The equation of state of the spinless model with two repulsions on the comb

Spinless fermions move on an infinite one-dimensional lattice with sites A and B in each cell. Each cell's bonds, with the far end's cell offset in brackets, are of four types:
  α (backbone): A–A(1), with t = 1, V = 4
  β (teeth): A–B, with t = 1, V = 4
  γ (farther pairs): A–B(1), B–A(1), with t = 0, V = 1
  δ (farther pairs): A–A(2), with t = 0, V = 1
Coordination numbers are 7 for A, and 3 for B.

  H = Σ_bonds [−t T_ij + V n_i n_j],

with T_ij = c†_i c_j + h.c. and n_i = c†_i c_i. Let e(n) be the ground-state energy per site at n fermions per site. What do bounds on it prove about the chemical potential, the charge gap at n = 1/2 and phase separation?

Bounds are rounded outwards (lower ones down, upper ones up), the lines' intercepts down and trial values Φ up. Percentages come from the printed numbers.

Lower bounds come from Anderson's argument. In a symmetry-averaged state equivalent terms have equal means, so one cell of H − μ Σ n_i has the same mean as any cluster operator h with the same total coefficient for each type of term. That mean is at least the lowest level of h over all particle numbers. The coefficients are optimized on the sites A0 A1 B1 A2 B2 A3, and then on A0 B0 A1 B1 A2 B2 A3 B3 A4 B4 A5 B5 A6, in 4 s a point. Sites are named by position, so B1 is site B of cell 1. Upper bounds are from matrix-product states of bond dimension up to 56. The gap between the two is given relative to the energy that the upper bound gains over uncorrelated sites, filled at random.

At n = 1/2, with sites numbered from 1 as listed, the coefficients on six sites, at μ = 3.303, round to
  h = −0.587(T_12 + T_46)/2 − 0.413 T_24 − (T_23 + T_45)/2 + 0.854(n_1 n_2 + n_4 n_6)/2 + 3.146 n_2 n_4 + 4(n_2 n_3 + n_4 n_5)/2 + 0.144(n_1 n_3 + n_5 n_6)/2 + 1.856(n_2 n_5 + n_3 n_4)/2 + (n_1 n_4 + n_2 n_6)/2 − 0.233(n_1 + n_6)/2 − 3.07(n_2 + n_4)/2 − 3.303(n_3 + n_5)/2.
With 0, 1, 2, … fermions the lowest levels are about 0.00, −2.35, −3.718, −3.718, −3.719, −1.56, 4.39. The proved minimum gives e ≥ [−3.7187 + 3.303]/2 ≥ −0.2079. A separate certificate, not shown, has less rounded coefficients, and its own minimum over all particle numbers gives −0.2077.

The table's other lower bounds, including all those on 13 sites, come from separate certificates that are not shown. Unless stated otherwise, what follows uses the better lower bound in each row. Each certificate holds at every density, as a line of slope μ below e(n).
n | lower bound, 6 sites | lower bound, 13 sites | upper bound | uncorrelated sites | gap | the better bound's line
1/6 | −0.3531 | −0.3166 | −0.3045 | 0.1528 | 2.6% | −0.2295 − 0.523n
1/4 | −0.3577 | −0.3194 | −0.3103 | 0.3438 | 1.4% | −0.4019 + 0.33n
1/3 | −0.3280 | −0.2843 | −0.2784 | 0.6111 | 0.66% | −0.4353 + 0.453n
3/8 | −0.3067 | −0.2653 | −0.2602 | 0.7734 | 0.49% | −0.4367 + 0.457n
1/2 | −0.2077 | −0.2055 | −0.2053 | 1.3750 | 0.013% | −1.9415 + 3.472n
2/3 | 0.7127 | 0.7387 | 0.7539 | 2.4444 | 0.90% | −4.2973 + 7.554n
3/4 | 1.4716 | 1.5189 | 1.5341 | 3.0938 | 0.97% | −6.8864 + 11.207n
5/6 | 2.5866 | 2.6104 | 2.6253 | 3.8194 | 1.2% | −9.8896 + 15n
7/8 | 3.2396 | 3.2770 | 3.2881 | 4.2109 | 1.2% | −11.5272 + 16.919n
Exactly, e(0) = 0 and e(1) = 5.5.

Since e is convex, its slopes on either side of n lie between those of any chords to a lower and a higher density. The best chords give:
  n = 1/6: μ ≥ (−0.3166 − 0)/(1/6) ≥ −1.90 and μ ≤ (−0.3103 + 0.3166)/(1/12) ≤ 0.08
  n = 1/4: μ ≥ (−0.3194 + 0.3045)/(1/12) ≥ −0.18 and μ ≤ (−0.2053 + 0.3194)/0.25 ≤ 0.46
  n = 1/3: μ ≥ (−0.2843 + 0.3103)/(1/12) ≥ 0.31 and μ ≤ (−0.2053 + 0.2843)/(1/6) ≤ 0.48
  n = 3/8: μ ≥ (−0.2653 + 0.3103)/0.125 ≥ 0.36 and μ ≤ (−0.2053 + 0.2653)/0.125 ≤ 0.48
  n = 1/2: μ ≥ (−0.2055 + 0.2602)/0.125 ≥ 0.43 and μ ≤ (0.7539 + 0.2055)/(1/6) ≤ 5.76
  n = 2/3: μ ≥ (0.7387 + 0.2053)/(1/6) ≥ 5.66 and μ ≤ (1.5341 − 0.7387)/(1/12) ≤ 9.55
  n = 3/4: μ ≥ (1.5189 − 0.7539)/(1/12) ≥ 9.18 and μ ≤ (2.6253 − 1.5189)/(1/12) ≤ 13.28
  n = 5/6: μ ≥ (2.6104 − 1.5341)/(1/12) ≥ 12.91 and μ ≤ (3.2881 − 2.6104)/(1/24) ≤ 16.27
  n = 7/8: μ ≥ (3.2770 − 2.6253)/(1/24) ≥ 15.64 and μ ≤ (5.5 − 3.2770)/0.125 ≤ 17.79
The charge gap at n = 1/2, the jump of the slope, is at most 5.76 − 0.43 = 5.33. Chords cannot show that it is positive.

If two densities coexist, e is linear between them. That rules out these pairs, and any that enclose them:
  0 and 1/4: mixed with weights 1/3 and 2/3, they have energy at least −0.2130, but e(1/6) ≤ −0.3045;
  1/6 and 1/3: mixed with weights 1/2 and 1/2, they have energy at least −0.3005, but e(1/4) ≤ −0.3103;
  3/8 and 2/3: mixed with weights 4/7 and 3/7, they have energy at least 0.1649, but e(1/2) ≤ −0.2053;
  1/2 and 3/4: mixed with weights 1/3 and 2/3, they have energy at least 0.9441, but e(2/3) ≤ 0.7539;
  2/3 and 5/6: mixed with weights 1/2 and 1/2, they have energy at least 1.6745, but e(3/4) ≤ 1.5341;
  3/4 and 7/8: mixed with weights 1/3 and 2/3, they have energy at least 2.6909, but e(5/6) ≤ 2.6253;
  5/6 and 1: mixed with weights 3/4 and 1/4, they have energy at least 3.3328, but e(7/8) ≤ 3.2881.

At a given μ the density minimizes e − μn. A line a + sn and a trial value Φ of e − μn then require a + (s − μ)n ≤ Φ.
  At μ = 3 the state with n = 1/2 reaches −1.7053, so n ≥ (−1.7053 + 0.4367)/(0.457 − 3) ≥ 0.49 and n ≤ (−1.7053 + 1.9415)/(3.472 − 3) ≤ 0.51.
  At μ = 6.5 the state with n = 2/3 reaches −3.5794, so n ≥ (−3.5794 + 1.9415)/(3.472 − 6.5) ≥ 0.54 and n ≤ (−3.5794 + 4.2973)/(7.554 − 6.5) ≤ 0.69.
  At μ = 10 the state with n = 3/4 reaches −5.9659, so n ≥ (−5.9659 + 4.2973)/(7.554 − 10) ≥ 0.68 and n ≤ (−5.9659 + 6.8864)/(11.207 − 10) ≤ 0.77.
  At μ = 13.5 the state with n = 5/6 reaches −8.6247, so n ≥ (−8.6247 + 6.8864)/(11.207 − 13.5) ≥ 0.75 and n ≤ (−8.6247 + 9.8896)/(15 − 13.5) ≤ 0.85.